Casimir bounds for a Heisenberg magnet on a graph of eight sites and twelve bonds

Site i has spin sᵢ and spin vector Sᵢ (ħ = 1). Enclose the lowest eigenvalue E₀ of
  (a) H = S₁·S₂ + 3S₁·S₃ + 3S₂·S₄ + S₃·S₅ + 3S₃·S₆ + 3S₄·S₆ + S₄·S₇ + 3S₅·S₆ + 3S₅·S₈ + 3S₆·S₇ + 3S₆·S₈ + 3S₇·S₈, with all spins 1/2
  (b) H = 3S₁·S₂ + S₁·S₃ + 2S₂·S₄ + 2S₃·S₅ + S₃·S₆ + 2S₄·S₆ + 2S₄·S₇ + S₅·S₆ + 3S₅·S₈ + 2S₆·S₇ + S₆·S₈ + 3S₇·S₈, with all spins 1/2

Bounds are rounded outwards (lower ones down, upper ones up). Percentages come from the rounded numbers as printed.

(a) Giving each term its own lowest eigenvalue, E₀ ≥ −45/2. Larger blocks can do better, and the addition of angular momenta solves some of them.

If the spins of two groups of sites add up to p ≥ q, the scalar product of their spin vectors is at least −q(p + 1). Allowing stars (a site with some of its neighbours), write H as the sum of the left sides in
  (3/2)S₁·S₃ ≥ −(3/2)·(1/2)·(3/2) = −9/8
  (5/2)S₂·S₄ ≥ −(5/2)·(1/2)·(3/2) = −15/8
  S₁·(S₂ + S₃) ≥ −(1/2)·2 = −1
  (1/2)S₃·(S₁ + S₅ + S₆) ≥ −(1/2)·(1/2)·(5/2) = −5/8
  (1/2)S₄·(S₂ + S₆ + S₇) ≥ −5/8
  (1/2)S₅·(S₃ + S₆ + S₈) ≥ −5/8
  (5/2)S₆·(S₃ + S₄ + S₅ + S₇ + S₈) ≥ −(5/2)·(1/2)·(7/2) = −35/8
  (1/2)S₇·(S₄ + S₆ + S₈) ≥ −5/8
  2S₈·(S₅ + S₇) ≥ −2·(1/2)·2 = −2
  (1/2)S₈·(S₅ + S₆ + S₇) ≥ −5/8
The shared terms add up: 3/2 + 1 + 1/2 = 3 for S₁·S₃; 5/2 + 1/2 = 3 for S₂·S₄, S₆·S₇, S₆·S₈; 1/2 + 1/2 = 1 for S₃·S₅, S₄·S₇; 1/2 + 5/2 = 3 for S₃·S₆, S₄·S₆, S₅·S₆; 1/2 + 2 + 1/2 = 3 for S₅·S₈, S₇·S₈. So E₀ ≥ −27/2 = −13.5.

Over all pairs of a group with total spin S, Σ Sᵢ·Sⱼ = [S(S+1) − Σ sᵢ(sᵢ+1)]/2. Allowing fully connected groups, write H as the sum of the left sides in
  (3/2)S₁·S₃ ≥ −9/8
  (1/2)S₂·S₄ ≥ −(1/2)·(1/2)·(3/2) = −3/8
  S₂·(S₁ + S₄) ≥ −1
  (3/2)S₃·(S₁ + S₆) ≥ −(3/2)·(1/2)·2 = −3/2
  (3/2)S₄·(S₂ + S₆) ≥ −3/2
  (1/2)S₆·(S₃ + S₄ + S₅ + S₇) ≥ −(1/2)·(1/2)·3 = −3/4
  (3/2)S₈·(S₅ + S₇) ≥ −3/2
  S₃·S₅ + S₃·S₆ + S₅·S₆ ≥ (3/4 − 3·(3/4))/2 = −3/4
  S₄·S₆ + S₄·S₇ + S₆·S₇ ≥ −3/4
  (3/2)[S₅·S₆ + S₅·S₈ + S₆·S₈] ≥ (3/2)(3/4 − 3·(3/4))/2 = −9/8
  (3/2)[S₆·S₇ + S₆·S₈ + S₇·S₈] ≥ −9/8
Here 3/2 + 3/2 = 3 for S₁·S₃, S₅·S₈, S₇·S₈, S₆·S₈; 1/2 + 1 + 3/2 = 3 for S₂·S₄, S₅·S₆, S₆·S₇; 3/2 + 1/2 + 1 = 3 for S₃·S₆, S₄·S₆. So E₀ ≥ −23/2 = −11.5. Allowing bipartite blocks (two groups with every bond between them) gains nothing.

For an upper bound, take 2a − 2b + c + d, where a = (1,3)(2,4)(5,6)(7,8), b = (1,3)(2,4)(5,8)(6,7), c = (1,3)(2,5)(4,6)(7,8), d = (1,7)(2,4)(3,6)(5,8) are products of singlets (↑↓ − ↓↑)/√2. Between two of them, Sᵢ·Sⱼ is −3/4 or 3/4 times the overlap if their bonds link i to j in an odd or even number of steps, and otherwise 0. So
  ⟨a|H|a⟩ = (3/4)(−3 − 3 − 3 − 3) = −9
  ⟨a|b⟩ = −1/2, ⟨a|H|b⟩ = (−3/8)(−3 − 3 − 3 − 3 − 3 + 3 − 3) = 45/8
  ⟨a|c⟩ = 1/2, ⟨a|H|c⟩ = (3/8)(−3 − 3 − 3 − 3 − 3) = −45/8
  ⟨a|d⟩ = 1/4, ⟨a|H|d⟩ = (3/16)(−3 − 3 + 1 − 3 − 3 − 3 − 3 + 3 − 3) = −51/16
  ⟨b|H|b⟩ = (3/4)(−3 − 3 − 3 − 3) = −9
  ⟨b|c⟩ = −1/4, ⟨b|H|c⟩ = (−3/16)(−3 − 3 − 3 + 1 − 3 − 3 − 3 + 3 − 3) = 51/16
  ⟨b|d⟩ = −1/2, ⟨b|H|d⟩ = (−3/8)(−3 − 3 − 3 − 3 − 3) = 45/8
  ⟨c|H|c⟩ = (3/4)(−3 − 3 − 3) = −27/4
  ⟨c|d⟩ = 1/8, ⟨c|H|d⟩ = (3/32)(1 − 3 − 3 + 1 − 3 − 3 + 1 − 3 − 3 − 3 + 3 − 3) = −27/16
  ⟨d|H|d⟩ = (3/4)(−3 − 3 − 3) = −27/4
and ⟨H⟩ = [4·(−9) − 8·(45/8) + 4·(−45/8) + 4·(−51/16) + 4·(−9) − 4·(51/16) − 4·(45/8) − 27/4 + 2·(−27/16) − 27/4]/[4 − 8·(−1/2) + 4·(1/2) + 4·(1/4) + 4 − 4·(−1/4) − 4·(−1/2) + 1 + 2·(1/8) + 1] = −545/54 ≤ −10.0925.

Hence −11.5 ≤ E₀ ≤ −10.0925, a gap of 14% of the trial energy's depth below the spectrum's mean (at 0). Numerically (uncertified) E₀ ≈ −10.2044, so the lower bound has 92% of the slack.

(b) Term by term, E₀ ≥ −69/4.

Allowing stars, write H as the sum of the left sides in
  S₁·S₂ ≥ −(1/2)·(3/2) = −3/4
  S₃·S₅ ≥ −3/4
  S₁·(S₂ + S₃) ≥ −1
  S₂·(S₁ + S₄) ≥ −1
  S₄·(S₂ + S₆ + S₇) ≥ −(1/2)·(5/2) = −5/4
  S₅·(S₃ + S₈) ≥ −1
  S₆·(S₃ + S₄ + S₅ + S₇ + S₈) ≥ −(1/2)·(7/2) = −7/4
  S₇·(S₄ + S₆ + S₈) ≥ −5/4
  2S₈·(S₅ + S₇) ≥ −2
Here 1 + 1 + 1 = 3 for S₁·S₂; 1 + 1 = 2 for S₃·S₅, S₂·S₄, S₄·S₆, S₄·S₇, S₆·S₇; 1 + 2 = 3 for S₅·S₈, S₇·S₈. So E₀ ≥ −43/4 = −10.75.

Allowing fully connected groups, write H as the sum of the left sides in
  S₇·S₈ ≥ −3/4
  S₁·(S₂ + S₃) ≥ −1
  2S₂·(S₁ + S₄) ≥ −2
  S₅·(S₃ + S₈) ≥ −1
  S₈·(S₅ + S₇) ≥ −1
  S₈·(S₅ + S₆ + S₇) ≥ −5/4
  S₃·S₅ + S₃·S₆ + S₅·S₆ ≥ −3/4
  2[S₄·S₆ + S₄·S₇ + S₆·S₇] ≥ 2(3/4 − 3·(3/4))/2 = −3/2
Here 1 + 1 + 1 = 3 for S₇·S₈, S₅·S₈; 1 + 2 = 3 for S₁·S₂; 1 + 1 = 2 for S₃·S₅. So E₀ ≥ −37/4 = −9.25. Allowing bipartite blocks gains nothing.

For an upper bound, take 4a + 2b − c, where a = (1,2)(3,5)(4,6)(7,8), b = (1,2)(3,7)(4,6)(5,8), c = (1,6)(2,4)(3,5)(7,8). So
  ⟨a|H|a⟩ = (3/4)(−3 − 2 − 2 − 3) = −15/2
  ⟨a|b⟩ = 1/2, ⟨a|H|b⟩ = (3/8)(−3 − 2 − 2 − 3 − 3) = −39/8
  ⟨a|c⟩ = −1/2, ⟨a|H|c⟩ = (−3/8)(−3 − 2 − 2 − 2 − 3) = 9/2
  ⟨b|H|b⟩ = (3/4)(−3 − 2 − 3) = −6
  ⟨b|c⟩ = −1/4, ⟨b|H|c⟩ = (−3/16)(−3 − 2 − 2 − 2 − 3 − 3) = 45/16
  ⟨c|H|c⟩ = (3/4)(−2 − 2 − 3) = −21/4
and ⟨H⟩ = [16·(−15/2) + 16·(−39/8) − 8·(9/2) + 4·(−6) − 4·(45/16) − 21/4]/[16 + 16·(1/2) − 8·(−1/2) + 4 − 4·(−1/4) + 1] = −549/68 ≤ −8.0735.

Hence −9.25 ≤ E₀ ≤ −8.0735, a gap of 15% of the trial energy's depth below the spectrum's mean (at 0). Numerically E₀ ≈ −8.2204, so the lower bound has 88% of the slack.